Ground state of a quantum tree with eight Dirichlet ends

The wires are AB, AC, BD, BE, DG, EF, GH, GI, HJ, IK, IL, KM, LN, AO, DO, EO, HO, JO, JO, KO, LO of length 1. On each, the Hamiltonian is −d²/dx². At an end marked O, ψ = 0. At the vertices A to N, ψ is continuous and its outgoing slopes add up to zero. Bound the lowest level λ₁.

Bounds are rounded outwards (lower ones down, upper ones up), and the tabulated energies are rounded up. Gaps come from the printed bounds.

The total length is 21, and cutting AC, EF, KM or LN would isolate a part from O, so rearrangement onto an interval with one free end gives λ₁ ≥ π²/1764 ≥ 0.00559.

The torsion function w solves −w″ = 1. Its vertex values, named after the vertices, obey Σ(own − neighbour's)/ℓ = Σℓ/2, summed over a vertex's wires, of lengths ℓ:

6A − 2B − 2C = 3
−2A + 6B − 2D − 2E = 3
−2A + 2C = 1
−2B + 6D − 2G = 3
−2B + 6E − 2F = 3
−2E + 2F = 1
−2D + 6G − 2H − 2I = 3
−2G + 6H − 2J = 3
−2G + 6I − 2K − 2L = 3
−2H + 6J = 3
−2I + 6K − 2M = 3
−2I + 6L − 2N = 3
−2K + 2M = 1
−2L + 2N = 1

So (A, B, C, D, E, F, G, H, I, J, K, L, M, N) = (1384, 1664, 1660, 1396, 1384, 1660, 1696, 1050, 1814, 626, 1459, 1459, 1735, 1735)/552.

wire | ℓ | w, with x from the first end | maximum | ∫w | ∫w²
AB | 1 | 173/69 + 139x/138 − x²/2 | 3.014 at B | 2.84420 | 8.1123
AC | 1 | 173/69 + x − x²/2 | 3.007 at C | 2.84058 | 8.0911
BD | 1 | 208/69 + x/69 − x²/2 | 3.015 at x = 1/69 | 2.85507 | 8.1725
BE | 1 | 208/69 − x/138 − x²/2 | 3.014 at B | 2.84420 | 8.1123
DG | 1 | 349/138 + 24x/23 − x²/2 | 3.072 at G | 2.88406 | 8.3438
EF | 1 | 173/69 + x − x²/2 | 3.007 at F | 2.84058 | 8.0911
GH | 1 | 212/69 − 185x/276 − x²/2 | 3.072 at G | 2.57065 | 6.7238
GI | 1 | 212/69 + 197x/276 − x²/2 | 3.327 at x = 197/276 | 3.26268 | 10.6503
HJ | 1 | 175/92 − 37x/138 − x²/2 | 1.902 at H | 1.60145 | 2.6152
IK | 1 | 907/276 − 79x/552 − x²/2 | 3.286 at I | 3.04801 | 9.3262
IL | 1 | 907/276 − 79x/552 − x²/2 | 3.286 at I | 3.04801 | 9.3262
KM | 1 | 1459/552 + x − x²/2 | 3.143 at M | 2.97645 | 8.8815
LN | 1 | 1459/552 + x − x²/2 | 3.143 at N | 2.97645 | 8.8815
AO | 1 | 173/69 − 277x/138 − x²/2 | 2.507 at A | 1.33696 | 2.3127
DO | 1 | 349/138 − 140x/69 − x²/2 | 2.529 at D | 31/23 | 2.3510
EO | 1 | 173/69 − 277x/138 − x²/2 | 2.507 at E | 1.33696 | 2.3127
HO | 1 | 175/92 − 129x/92 − x²/2 | 1.902 at H | 1.03442 | 1.3729
JO | 1 | 313/276 − 175x/276 − x²/2 | 1.134 at J | 0.65036 | 0.5315
JO | 1 | 313/276 − 175x/276 − x²/2 | 1.134 at J | 0.65036 | 0.5315
KO | 1 | 1459/552 − 1183x/552 − x²/2 | 2.643 at K | 1.40489 | 2.5573
LO | 1 | 1459/552 − 1183x/552 − x²/2 | 2.643 at L | 1.40489 | 2.5573

For a positive function, the least value of −w″/w is a lower bound (Barta), so λ₁ ≥ 1/max w ≥ 0.3005. As a trial state, w gives λ₁ ≤ ∫w/∫w² ≈ 45.7591/119.855, at most 0.3818.

Grounding one more vertex (ψ = 0 there) gives a lowest level of at most λ₂. The new torsion function peaks at 3.191 for A, 3.006 for B, 3.261 for C, 2.846 for D, 3.191 for E, 3.261 for F, 27/10 for G, 35/12 for H, 2.860 for I, 3.195 for J, 2.949 for K, 2.949 for L, 2.980 for M and 2.980 for N. With G grounded it has A = 11/5, B = 12/5, C = 27/10, D = 13/10, E = 11/5, F = 27/10, H = 3/4, I = 7/4, J = 3/4, K = 15/8, L = 15/8, M = 19/8, N = 19/8 and peaks at C and at F, so Barta gives λ₂ ≥ 0.370.

The energy of w is 45.7591/119.855 ≈ 0.38179, and its variance is 21/119.855 − 0.38179² ≈ 0.02945. Temple's inequality needs λ₂ above that energy, so 0.37 is of no use with w. Each further step solves −v″ = w and replaces w by v. The table gives its energy and variance, and Temple's bound both with λ₂ ≥ 0.37 and with λ₂ ≥ 0.479, which an exact count of levels proves.

step | upper | variance | lower, with 0.37 | with 0.479 | smaller gap/upper | time so far
1 | 0.3818 | 0.02945 | no bound | 0.0788 | 79% | <1 ms
2 | 0.3733 | 0.000565 | no bound | 0.3679 | 1.4% | 3 ms
3 | 0.37265 | 6.57×10⁻⁵ | no bound | 0.37203 | 0.17% | 6 ms
4 | 0.372514 | 1.9×10⁻⁵ | no bound | 0.37233 | 0.049% | 9 ms